Zero-energy scattering off a soft barrier

(a) In three dimensions H = −∇² + V (ħ²/2m = 1), with V = 12r² for r < 1 and V = 0 beyond. The regular zero-energy solution with ℓ = 0 has the radial part 1 − a/r outside. Enclose a.
(b) The regular zero-energy solution with ℓ = 1 has the radial part r(1 − a/r³) outside. The rest is as in (a).
(c) The regular zero-energy solution with ℓ = 2 has the radial part r²(1 − a/r⁵) outside. The rest is as in (a).

Bounds are rounded outwards (lower ones down, upper ones up). Gaps and percentages come from the rounded numbers as printed.

(a) Write that part as f. Then f + Kf = 1, where K takes each rⁿ in Vf to (n + 3 − rⁿ⁺²)/((n + 2)(n + 3)). K is positive for the product (f, g) = ∫Vfg r²dr, and a = (1, (1 + K)⁻¹1). The Born terms are mₖ = (1, Kᵏ1).

m₀ = (1, 1) = 12/5. As K ≥ 0, a ≤ 12/5 = 2.4.

K1 = 3 − 3r⁴/5, so m₁ = (1, K1) = 36/5 − 4/5 = 32/5. Schwinger's a ≥ 2(1, g) − (g, (1 + K)g) with constant g gives a ≥ m₀²/(m₀ + m₁) = (12/5)²/(44/5) = 36/55 > 0.6545454.

m₂ = (K1, K1) = 108/5 − 24/5 + 108/325 = 5568/325. The same step on m₀ − a = (1, K(1 + K)⁻¹1) gives a ≤ m₀ − m₁²/(m₁ + m₂) = 12/5 − (32/5)²/(7648/325) = 788/1195 < 0.6594143.

K²1 = 81/10 − 9r⁴/5 + r⁸/10, so m₃ = (K1, K²1) = 1458/25 − 342/25 + 414/325 − 18/425 = 50688/1105. With g spanned by 1 and K1, the matrix of 1 + K is M = [[44/5, 7648/325], [7648/325, 348096/5525]], and b = (m₀, m₁) gives a ≥ b·M⁻¹b = 36/55 + (−64/3575)²/(298048/3950375) = 3068/4657 > 0.6587932.

m₄ = (K²1, K²1) = 19683/125 − 972/25 + 1458/325 − 108/425 + 1/175 = 23750656/193375. Now the matrix of K + K² is M = [[7648/325, 348096/5525], [348096/5525, 2509312/14875]], and b = (m₁, m₂) gives a ≤ m₀ − b·M⁻¹b = 12/5 − [416/239 + (−3456/1320475)²/(8760448/785682625)] < 0.6587999.

So 0.6587932 ≤ a ≤ 0.6587999, a gap of 0.0010% of a itself. Numerically (uncertified) a ≈ 0.65879961. On the same scale the lower bounds 0.6545454 and 0.6587932 miss it by 0.65% and 0.00097%, and the upper bounds 2.4000000, 0.6594143 and 0.6587999 by 264%, 0.093% and 0.000044%. The partial sums of the Born series Σ(−1)ᵏmₖ are 2.40, −4.00, 13.1, −32.7 and 90.1, and it diverges, since its terms have begun to grow.

(b) Write that part as rf. Then f + Kf = 1, where K takes each rⁿ in Vf to ((n + 5)/3 − rⁿ⁺²)/((n + 2)(n + 5)). K is positive for the product (f, g) = (1/3)∫Vfg r⁴dr, and a = (1, (1 + K)⁻¹1).

m₀ = (1, 1) = 4/7. As K ≥ 0, a ≤ 4/7 < 0.5714286.

K1 = 1 − 3r⁴/7, so m₁ = (1, K1) = 4/7 − 12/77 = 32/77. Schwinger's a ≥ 2(1, g) − (g, (1 + K)g) with constant g gives a ≥ m₀²/(m₀ + m₁) = (4/7)²/(76/77) = 44/133 > 0.3308270.

m₂ = (K1, K1) = 4/7 − 24/77 + 12/245 = 832/2695. The same step on m₀ − a = (1, K(1 + K)⁻¹1) gives a ≤ m₀ − m₁²/(m₁ + m₂) = 4/7 − (32/77)²/(1952/2695) = 1564/4697 < 0.3329785.

K²1 = 11/14 − 3r⁴/7 + 9r⁸/154, so m₃ = (K1, K²1) = 22/49 − 150/539 + 174/2695 − 54/10241 = 11776/51205. With g spanned by 1 and K1, the matrix of 1 + K is M = [[76/77, 1952/2695], [1952/2695, 27584/51205]], and b = (m₀, m₁) gives a ≥ b·M⁻¹b = 44/133 + (−192/51205)²/(12864/1792175) = 4660/14003 > 0.3327858.

So 0.3327858 ≤ a ≤ 0.3329785, a gap of 0.058% of a itself. Numerically (uncertified) a ≈ 0.33278779. On the same scale the lower bounds 0.3308270 and 0.3327858 miss it by 0.59% and 0.00060%, and the upper bounds 0.5714286 and 0.3329785 by 72% and 0.057%. The partial sums of the Born series Σ(−1)ᵏmₖ are 0.571, 0.156, 0.465 and 0.235.

(c) Write that part as r²f. Then f + Kf = 1, where K takes each rⁿ in Vf to ((n + 7)/5 − rⁿ⁺²)/((n + 2)(n + 7)). K is positive for the product (f, g) = (1/5)∫Vfg r⁶dr, and a = (1, (1 + K)⁻¹1).

m₀ = (1, 1) = 4/15. As K ≥ 0, a ≤ 4/15 < 0.2666667.

K1 = 3/5 − r⁴/3, so m₁ = (1, K1) = 4/25 − 4/65 = 32/325. Schwinger's a ≥ 2(1, g) − (g, (1 + K)g) with constant g gives a ≥ m₀²/(m₀ + m₁) = (4/15)²/(356/975) = 52/267 > 0.1947565.

m₂ = (K1, K1) = 12/125 − 24/325 + 4/255 = 3136/82875. The same step on m₀ − a = (1, K(1 + K)⁻¹1) gives a ≤ m₀ − m₁²/(m₁ + m₂) = 4/15 − (32/325)²/(11296/82875) = 2692/13767 < 0.1955401.

K²1 = 13/50 − r⁴/5 + r⁸/26, so m₃ = (K1, K²1) = 26/625 − 62/1625 + 14/1105 − 2/1365 = 42496/2900625. With g spanned by 1 and K1, the matrix of 1 + K is M = [[356/975, 11296/82875], [11296/82875, 3904/74375]], and b = (m₀, m₁) gives a ≥ b·M⁻¹b = 52/267 + (−64/59007)²/(56512/35109165) = 2244/11479 > 0.1954874.

So 0.1954874 ≤ a ≤ 0.1955401, a gap of 0.027% of a itself. Numerically (uncertified) a ≈ 0.19548791. On the same scale the lower bounds 0.1947565 and 0.1954874 miss it by 0.37% and 0.00026%, and the upper bounds 0.2666667 and 0.1955401 by 36% and 0.027%. The partial sums of the Born series Σ(−1)ᵏmₖ are 0.267, 0.168, 0.206 and 0.191.